Keeping one direction of a positive remainder for a linear-plus-quadratic potential in three dimensions

(a) A particle in three dimensions has H = −∇² + V with V = r²/2 − r/4 (ħ²/2m = 1). E₀ is its lowest energy with angular momentum ℓ = 3. Compare V with a solvable potential, then improve that bound by the Cauchy–Schwarz inequality.
(b) As in (a), with V = r²/2 − r/2.

Bounds are rounded outwards (lower ones down, upper ones up). Percentages come from the rounded numbers as printed.

(a) Writing ψ = r³Yf(r), with Y a spherical harmonic, makes f a radial function in 9 dimensions, with ∇²f = f″ + 8f′/r and weight r⁸.

With the Coulomb potential V₀ = −12/r, H₀ has levels eₙ = −36/(n + 4)². It has φ = e^(−3r/2) at energy e₀ = −9/4 and a gap Δ = 81/100 above it. The remainder P = V − V₀ − 7 is nonnegative,
  r(V − V₀ − 7) = r³/2 − r²/4 − 7r + 12 = (r − 2)²(r/2 + 3/4) + (r − 3)² ≥ 0
and dropping it gives E₀ ≥ −9/4 + 7 = 19/4.

Keep instead P ≥ |Pφ⟩⟨Pφ|/⟨P⟩ and H₀ ≥ e₀ + Δ(1 − |φ⟩⟨φ|). Their sum exceeds e₀ by at least the lower eigenvalue δ of a 2 × 2 matrix on the span of φ and Pφ, with trace Δ + ⟨P²⟩/⟨P⟩ and determinant Δ⟨P⟩. Averaging over the normalized φ², ⟨rⁿ⁺¹⟩/⟨rⁿ⟩ = (n + 9)/3, so ⟨1/r²⟩ = 9/56, ⟨1/r⟩ = 3/8, ⟨r⟩ = 3, ⟨r²⟩ = 10, ⟨r³⟩ = 110/3 and ⟨r⁴⟩ = 440/3. Then
  ⟨P⟩ = ⟨r²/2 − r/4 − 7 + 12/r⟩ = 5 − 3/4 − 7 + 9/2 = 7/4
  ⟨P²⟩ = ⟨r⁴/4 − r³/4 − 111r²/16 + 31r/2 + 43 − 168/r + 144/r²⟩ = 110/3 − 55/6 − 555/8 + 93/2 + 43 − 63 + 162/7 = 435/56
  trace = 81/100 + (435/56)/(7/4) = 25719/4900 and determinant = 567/400
so E₀ ≥ 19/4 + δ = 19/4 + 25719/9800 − √((25719/9800)² − 567/400) > 5.03. From above, φ itself gives E₀ ≤ 19/4 + 7/4 = 13/2 = 6.5.

The state f = e^(−a²r²/2) has ⟨rⁿ⁺²⟩/⟨rⁿ⟩ = (n + 9)/(2a²) and ⟨r⟩ = 128/(35√π·a), and kinetic energy 9a²/2. So ⟨H⟩ = 9a²/2 + 9/(4a²) − 32/(35√π·a), which has a minimum near a = 0.820, and a = 3/4 gives E₀ ≤ 81/32 + 4 − 128/(105√π) < 5.85.

So 5.03 ≤ E₀ ≤ 5.85, a gap of 14% of the height above the bottom of the well (5.77). Numerically (uncertified) E₀ ≈ 5.743. On the same scale the lower bounds 4.75 and 5.03 miss it by 17% and 12%, and the upper bounds 6.50 and 5.85 by 13% and 1.9%. The projection recovers 28% of what dropping P lost. Temple's inequality can't use this φ and this gap, because ⟨P⟩ ≥ Δ.

(b) With the Coulomb potential V₀ = −16/r, H₀ has levels eₙ = −64/(n + 4)². It has φ = e^(−2r) at energy e₀ = −4 and a gap Δ = 36/25 above it. The remainder P = V − V₀ − 8 is nonnegative,
  r(V − V₀ − 8) = r³/2 − r²/2 − 8r + 16 = (r − 8/3)²(r/2 + 13/6) + 16/27 ≥ 0
and dropping it gives E₀ ≥ −4 + 8 = 4.

Averaging over the normalized φ², ⟨rⁿ⁺¹⟩/⟨rⁿ⟩ = (n + 9)/4, so ⟨1/r²⟩ = 2/7, ⟨1/r⟩ = 1/2, ⟨r⟩ = 9/4, ⟨r²⟩ = 45/8, ⟨r³⟩ = 495/32 and ⟨r⁴⟩ = 1485/32. Then
  ⟨P⟩ = ⟨r²/2 − r/2 − 8 + 16/r⟩ = 45/16 − 9/8 − 8 + 8 = 27/16
  ⟨P²⟩ = ⟨r⁴/4 − r³/2 − 31r²/4 + 24r + 48 − 256/r + 256/r²⟩ = 1485/128 − 495/64 − 1395/32 + 54 + 48 − 128 + 512/7 = 6645/896
  trace = 36/25 + (6645/896)/(27/16) = 73519/12600 and determinant = 243/100
so E₀ ≥ 4 + δ = 4 + 73519/25200 − √((73519/25200)² − 243/100) > 4.45. From above, φ itself gives E₀ ≤ 4 + 27/16 = 91/16 < 5.69.

The state f = e^(−a²r²/2) has ⟨rⁿ⁺²⟩/⟨rⁿ⟩ = (n + 9)/(2a²) and ⟨r⟩ = 128/(35√π·a), and kinetic energy 9a²/2. So ⟨H⟩ = 9a²/2 + 9/(4a²) − 64/(35√π·a), which has a minimum near a = 0.799, and a = 3/4 gives E₀ ≤ 81/32 + 4 − 256/(105√π) < 5.16.

So 4.45 ≤ E₀ ≤ 5.16, a gap of 14% of the height above the bottom of the well (5.23). Numerically (uncertified) E₀ ≈ 5.106. On the same scale the lower bounds 4.00 and 4.45 miss it by 21% and 13%, and the upper bounds 5.69 and 5.16 by 11% and 1.0%. The projection recovers 41% of what dropping P lost. Temple's inequality can't use this φ and this gap, because ⟨P⟩ ≥ Δ.